The saturation field of the spin-(½, 2, 2, ½) Heisenberg orthogonal-dimer chain

Each cell n ∈ ℤ has spins aₙ, bₙ, cₙ and dₙ of lengths ½, 2, 2 and ½ (ħ = 1), and

H = H₀ − h Sᶻ_total, with H₀ = Σₙ [−aₙ·bₙ − aₙ·cₙ − bₙ·dₙ − cₙ·dₙ + 0.5 (bₙ·cₙ + dₙ·aₙ₊₁)].

Bracket h_sat, the least h at which the polarized state is a ground state.

Upper bounds are rounded up, after adding a tiny safety margin.

The polarized state has ⟨H₀⟩ = −4 × 1 + 0.5 × 4 + 0.5 × 1/4 = −1.875 per cell. A magnon (one spin lowered by a step) of momentum k costs an eigenvalue of h + T, where the Hermitian matrix T has

T_aa = 3.75, T_bb = 0, T_cc = 0, T_dd = 3.75, T_ab = −1, T_ac = −1, T_ad = 0.25 e^(−ik), T_bc = 1, T_bd = −1, T_cd = −1.

With u = cos k, det(h + T) = (h − 1)(h³ + 8.5h² + 17.5h + u − 1). The largest root in h is the same at every k (a flat band). Below it a magnon lowers the energy, so h_sat ≥ h₁ = 1.

For each spin let ν = s − Sᶻ and β = S⁺/√(2s). Then, summing the quadratic form over sites, H = const + β†(h + T)β + V, with

V = Σₙ [−ν(aₙ)ν(bₙ) − ν(aₙ)ν(cₙ) − ν(bₙ)ν(dₙ) − ν(cₙ)ν(dₙ) + 0.5 [ν(bₙ)ν(cₙ) + ν(dₙ)ν(aₙ₊₁)] + h ν(bₙ)(ν(bₙ) − 1)/4 + h ν(cₙ)(ν(cₙ) − 1)/4].

Magnons attract through ν(aₙ)ν(bₙ), ν(aₙ)ν(cₙ), ν(bₙ)ν(dₙ) and ν(cₙ)ν(dₙ), so h₁ might not suffice.

From above, H is the sum of the translates of

K = −a₁·b₁ − a₁·c₁ − b₁·d₁ − c₁·d₁ + (1/2) (b₁·c₁ + d₁·a₂) − h[(1/2) (aᶻ₁ + aᶻ₂) + bᶻ₁ + cᶻ₁ + dᶻ₁],

whose polarized state lies below all its states with 1, 2, 3 and 4 magnons beyond h ≈ 1.00000, 0.852, 0.716 and 0.521 respectively (no larger number needs more than the highest of these), so h_sat ≤ 1.00001.

So 1 ≤ h_sat ≤ 1.00001, which is within 0.00001 of h₁.

With coupling g on bₙ·cₙ + dₙ·aₙ₊₁, the cluster c₁…a₃ confirms each h₁ as h_sat to 0.00001:

g | h₁ | reached at
0.25 | (−19 + √377)/8 ≈ 0.0521 | k = π
0.75 | 2 | every k
1 | 3 | every k
1.5 | 5 | every k
2 | 7 | every k